Ground-space overlaps and the gap of an AKLT chain with biaxial anisotropy

On an infinite chain with the Cartesian spin-1 states |x⟩, |y⟩, |z⟩, Ω has amplitudes ⋯A(s₁)A(s₂)⋯, where
A(x) = [[0,3], [3,0]]
A(y) = [[0,4], [−4,0]]
A(z) = [[5,0], [0,−5]]
In H = Σhᵢ, each h projects 2 adjacent sites on the kernel of their density matrix in Ω. Bound the bulk gap Δ.

All bounds are rounded outwards (lower ones down, upper ones up). Percentages come from the printed bounds.

The entries of A(s₁)A(s₂) give the 2-site states that occur in Ω:
(1,1): 9|xx⟩ − 12|xy⟩ + 12|yx⟩ − 16|yy⟩ + 25|zz⟩
(1,2): −15|xz⟩ − 20|yz⟩ + 15|zx⟩ + 20|zy⟩
(2,1): 15|xz⟩ − 20|yz⟩ − 15|zx⟩ + 20|zy⟩
(2,2): 9|xx⟩ + 12|xy⟩ − 12|yx⟩ − 16|yy⟩ + 25|zz⟩
They span 4 of 9 dimensions. Products of length 2 span all 2×2 matrices and 3 sites have exactly 4 zero-energy states. So on any longer stretch those differ only by their end indices, and Ω is the infinite chain's only one.

Lower bounds. Let εₘ be the least nonzero level of m consecutive terms with open ends. Terms more than 1 apart commute, so their products are ≥ 0, and ‖h‖ ≤ 1. Squaring the block and adding its translates, as Knabe did, then gives Δ ≥ (mεₘ − 1)/(m − 1). Gosset and Mozgunov's weights j(m + 1 − j) on the terms give (28/27)(ε₆ − 3/28) at m = 6. A semidefinite program also finds a γ for which H² − γH splits into positive m-term pieces and positive distant products, so Δ ≥ γ.
m | largest matrix | εₘ ≥ | Knabe | Gosset–Mozgunov | unknowns in the program | γ | seconds
2 | 7 | 1/2 | none | none | 6 | none | 0.01
3 | 21 | 0.3373 | 0.00595 | 0.0518 | 78 | 0.0764 | 0.07
4 | 61 | 0.2549 | 0.00653 | 0.0653 | 780 | 0.0877 | 0.6
5 | 183 | 0.2068 | 0.0085 | 0.0699 | 7260 | 0.08955 | 73
6 | 547 | 0.1768 | 0.0121 | 0.0722 | – | not run | 0.9

The transfer map E(X) = ΣA(s)XA(s)ᵀ is [[25,25], [25,25]] on X₁₁,X₂₂ and [[−25,−7], [−7,−25]] on X₁₂,X₂₁. From (x + 32)(x + 18)x(x − 50) = 0 its top eigenvalue is λ = 50, with left eigenvector L = diag(1, 1) and right R = diag(1, 1). The next in modulus is −32, so the correlation length is 2.24.

Inner products of n-site ground states are entries of Eⁿ, here block by block:
E²: [[1250,1250], [1250,1250]]; [[674,350], [350,674]]
E³: [[62500,62500], [62500,62500]]; [[−19300,−13468], [−13468,−19300]]
They fix δ = ‖G_XY G_YZ − G_XYZ‖, where G projects on the zero-energy states of adjacent stretches X, Y, Z. Following Fannes, Nachtergaele and Werner, cover the chain by blocks XY of m terms, s = |X| = |Z| sites apart. Each is at least εₘ(1 − G), and those projectors add up to an operator with gap at least 1 − 2δ. Averaging over the s placements gives Δ ≥ (s/m)εₘ(1 − 2δ):
2+1+2 sites: δ ≤ 0.578, no bound
2+2+2 sites: δ ≤ 0.352, Δ ≥ (2/3)·0.3373·0.296 ≥ 0.0665
3+2+3 sites: δ ≤ 0.387, Δ ≥ (3/4)·0.2549·0.226 ≥ 0.0432
3+3+3 sites: δ ≤ 0.246, Δ ≥ (3/5)·0.2068·0.508 ≥ 0.0630
4+3+4 sites: δ ≤ 0.256, Δ ≥ (4/6)·0.1768·0.488 ≥ 0.0575
Nachtergaele's martingale method instead sorts an excitation by the leftmost site Z at which it leaves the ground space. If YZ has n sites and m terms, X is infinite and δ√n < 1, then Δ ≥ εₘ(1 − δ√n)²/m:
∞+2+1 sites: δ ≤ 0.329, δ√3 ≤ 0.57, Δ ≥ 1/2·0.43²/2 ≥ 0.0462
∞+3+1 sites: δ ≤ 0.205, δ√4 ≤ 0.41, Δ ≥ 0.3373·0.59²/3 ≥ 0.0391
∞+4+1 sites: δ ≤ 0.13, δ√5 ≤ 0.291, Δ ≥ 0.2549·0.709²/4 ≥ 0.0320
∞+5+1 sites: δ ≤ 0.0828, δ√6 ≤ 0.203, Δ ≥ 0.2068·0.797²/5 ≥ 0.0262
∞+6+1 sites: δ ≤ 0.0529, δ√7 ≤ 0.14, Δ ≥ 0.1768·0.86²/6 ≥ 0.0217

One site has density matrix [[9,0,0], [0,16,0], [0,0,25]]/50. A single mode Σₓe^(ikx)(Oₓ − ⟨O⟩)Ω is orthogonal to Ω, so Δ is at most its energy f/S, where f and S are the Fourier sums over all x of ⟨O₀†HOₓ⟩ and of the connected Cₓ = ⟨O₀†Oₓ⟩. Leaving out each O that repeats a bound:
O | ⟨O⟩ | C₀, C₁, C₂ | f | k | S | Δ ≤
|x⟩⟨x| | 9/50 | 369/2500, 0, 0 | 0.207 − 0.0883 cos k | 0 | 369/2500 | 0.805
|x⟩⟨y| | 0 | 8/25, −36/625, 0 | 0.3679 − 0.1631 cos k | 0 | 128/625 | 1
|x⟩⟨z| | 0 | 1/2, −9/100, 81/2500 | 553/962 − (36/481) cos k | π | 25/32 | 400/481
|y⟩⟨y| | 8/25 | 136/625, 0, 0 | 0.368 − 0.0673 cos k | 0 | 136/625 | 1.39
|y⟩⟨z| | 0 | 1/2, −4/25, 64/625 | 553/962 − (36/481) cos k | π | 25/18 | 225/481
|z⟩⟨x| | 0 | 9/50, −9/100, 81/2500 | 0.153 − 0.0883 cos k | π | 369/800 | 0.524
|z⟩⟨y| | 0 | 8/25, −4/25, 64/625 | 0.272 − 0.0673 cos k | π | 272/225 | 0.281
|z⟩⟨z| | 1/2 | 1/4, 0, 0 | 409/962 − (36/481) cos k | 0 | 1/4 | 674/481
Optimizing a plane wave of one tensor that replaces the A's on 1, 2, 3, 4, 5 sites (8, 24, 72, 216, 648 parameters, 2 s) gives Δ ≤ 0.0908, 0.09007, 0.09002, 0.09001, 0.09001 at k = π.

So 0.08955 ≤ Δ ≤ 0.09001, a width of 0.51% of the upper bound. Overlapping blocks reach 74% of the upper bound, and the martingale method 51%.